Exactly solvable pieces for the spin-1 Heisenberg model on the stacked square-hexagon-dodecagon lattice, J = (1/4, 1/4, 3/4, 1)

Spins 1 sit on the infinite stacked square-hexagon-dodecagon lattice (identical layers directly above each other). Its 3D cell has twelve sites (A1 to A12), and A10(−1,1,0) is A10 shifted by (−1,1,0) cells. Each cell's 30 bonds form four symmetry classes:
class 1, J₁ = 1/4: A1–A4, A2–A3, A5–A6, A7–A9, A8–A11, A10–A12 (in a layer, making dimers)
class 2, J₂ = 1/4: A1–A2, A3–A4, A5–A11, A6–A8, A7–A10, A9–A12 (in a layer, making dimers)
class 3, J₃ = 3/4: A1–A5, A2–A10(−1,1,0), A3–A8(0,1,0), A4–A9, A6–A7, A11–A12(−1,0,0) (in a layer, making dimers)
class 4, J₄ = 1: A1–A1(0,0,1), A2–A2(0,0,1), A3–A3(0,0,1), A4–A4(0,0,1), A5–A5(0,0,1), A6–A6(0,0,1), A7–A7(0,0,1), A8–A8(0,0,1), A9–A9(0,0,1), A10–A10(0,0,1), A11–A11(0,0,1), A12–A12(0,0,1) (between layers, making chains)
H = Σ J Sᵢ·Sⱼ counts each bond once, with ħ = 1. Bound the ground-state energy per site, e.

Decimal bounds are rounded outwards (lower ones down, upper ones up). Gaps and percentages come from the printed numbers.

Let cₖ be the mean of ⟨S·S⟩ over class k. The classes have 1/2, 1/2, 1/2 and 1 bonds per site, so e = (1/8)c₁ + (1/8)c₂ + (3/8)c₃ + c₄. An operator inequality on a small piece, averaged over its symmetry copies, constrains c₁, c₂, c₃ and c₄ in any state. Minimizing e under such constraints gives a lower bound. A piece's sites are numbered as listed, and a sum of spins shares its letter with its quantum number.

Single bonds allow −2 ≤ c₁, c₂, c₃, c₄ ≤ 1, so e ≥ −13/4, with the optimum c = (−2, −2, −2, −2).

Stars.
(a) On the three-arm star {A1, A5, A1(0,0,1), A1(0,0,−1)}, K = S₂+S₃+S₄ and T = S₁+K give S₁·K = (1/2)T(T+1) − (1/2)K(K+1) − 1, with minimum −4 at (K, T) = (3, 2) (next −3 at (2, 1), then −2 at (1, 0)). Its bonds 1–2 (class 3) and 1–3, 1–4 (class 4) give c₃ + 2c₄ ≥ −4, which the last optimum's −6 violates.
(b) On the four-arm star {A1, A2, A4, A1(0,0,1), A1(0,0,−1)}, K = S₂+S₃+S₄+S₅ and T = S₁+K give S₁·K = (1/2)T(T+1) − (1/2)K(K+1) − 1, with minimum −5 at (K, T) = (4, 3) (next −4 at (3, 2), then −3 at (2, 1)). Its bonds 1–3 (class 1), 1–2 (class 2) and 1–4, 1–5 (class 4) give c₁ + c₂ + 2c₄ ≥ −5, which the last optimum's −8 violates.
By (a) and (b), e = (3/8)(c₃ + 2c₄) + (1/8)(c₁ + c₂ + 2c₄) ≥ −3/2 − 5/8 = −17/8, now at c = (−1, −1, −1, −3/2).

Complete multipartite pieces.
(c) On the square {A1, A2(0,0,1), A2, A1(0,0,1)} (opposite corners first), K = S₁+S₂, L = S₃+S₄ and T = K+L give K·L = (1/2)T(T+1) − (1/2)L(L+1) − (1/2)K(K+1), with minimum −6 at (K, L, T) = (2, 2, 0) (next −5 at (2, 2, 1)). Its bonds 1–3, 2–4 (class 2) and 1–4, 2–3 (class 4) give 2c₂ + 2c₄ ≥ −6, which the last optimum's −5 satisfies.
They gain nothing, as c = (−1, −1, −1, −3/2) still satisfies all 4 inequalities kept for these pieces. The others aren't listed here.

Trial states give upper bounds.
Put A2, A4, A5, A7, A8 and A12 down and A1, A3, A6, A9, A10 and A11 up, reversing with each step along the third axis. Then 6 of 6, 6 of 6, 6 of 6 and 12 of 12 bonds are antiparallel, so c = (−1, −1, −1, −1) and e ≤ −13/8 = −1.625.
On each antiparallel bond of class 3 or 4, with i up and j down, now apply exp(−2iθ SˣᵢSʸⱼ), and write s = sin θ, u = cos θ. These gates commute, and a partner of spin S shortens a site's mean spin by u^(2S). Summing 2S over a site's partners gives m = 6. With g = uᵐ⁻¹, a gated bond's ⟨S·S⟩ is multiplied by gᵢgⱼ + s(gᵢ + gⱼ), and any other's by u^(2S) for each partner that its ends don't share:
  c₁ = −u¹²
  c₂ = −u¹²
  c₃ = −u¹⁰ − 2su⁵
  c₄ = −u¹⁰ − 2su⁵
At s = 0.15, c ≈ (−0.872370, −0.872370, −1.175859, −1.175859) and e ≤ −1.8348.

Each row keeps the pieces above it, except in the last column. Gaps run from the exact fractions above to the −1.8348 of the gated state, relative to its magnitude.
pieces added | inequalities kept for these pieces (the strongest for each left side) | e ≥ | gap | e ≥ from these and single bonds
single bonds | 8 | −3.2500 | 77% | −3.2500
stars | 19 | −2.1250 | 16% | −2.1250
complete multipartite pieces | 4 | −2.1250 | 16% | −2.6250
The last column also rests on:
  2c₁ + 2c₄ ≥ −6, from equal weights on the square {A1, A4(0,0,1), A4, A1(0,0,1)} (opposite corners first)
  2c₃ + 2c₄ ≥ −6, from equal weights on the square {A1, A5(0,0,1), A5, A1(0,0,1)} (opposite corners first)
  for complete multipartite pieces, e = (3/8)c₄ + (1/16)(2c₂ + 2c₄) + (1/16)(2c₁ + 2c₄) + (3/16)(2c₃ + 2c₄) ≥ −3/4 − 3/8 − 3/8 − 9/8 = −21/8
Of the inequalities kept in all rows together, 18 aren't printed above, as no bound in the table needs them.

So −2.1250 ≤ e ≤ −1.8348. The gated state leaves slack 0.4724 in (a) and 0.9035 in (b). Multiplied by 3/8 and 1/8, that is 61% and 39% of the gap of 0.2902. With e ≤ −1.8348, single bonds and the lettered inequalities force c₃ ≤ 0.774; c₄ ≤ −0.613.

Varying J₁ alone also uses:
  c₂ + 2c₄ ≥ −4, from equal weights on the three-arm star {A1, A2, A1(0,0,1), A1(0,0,−1)}
  c₁ + c₃ + 2c₄ ≥ −5, from equal weights on the four-arm star {A1, A4, A5, A1(0,0,1), A1(0,0,−1)}
The bound is then a broken line:
J₁ | optimal c | e ≥
0 to 1 | (−1, −1, −1, −3/2) | −2 − (1/2)J₁
1 to 2 | (−2, −1, −1, −1) | −3/2 − J₁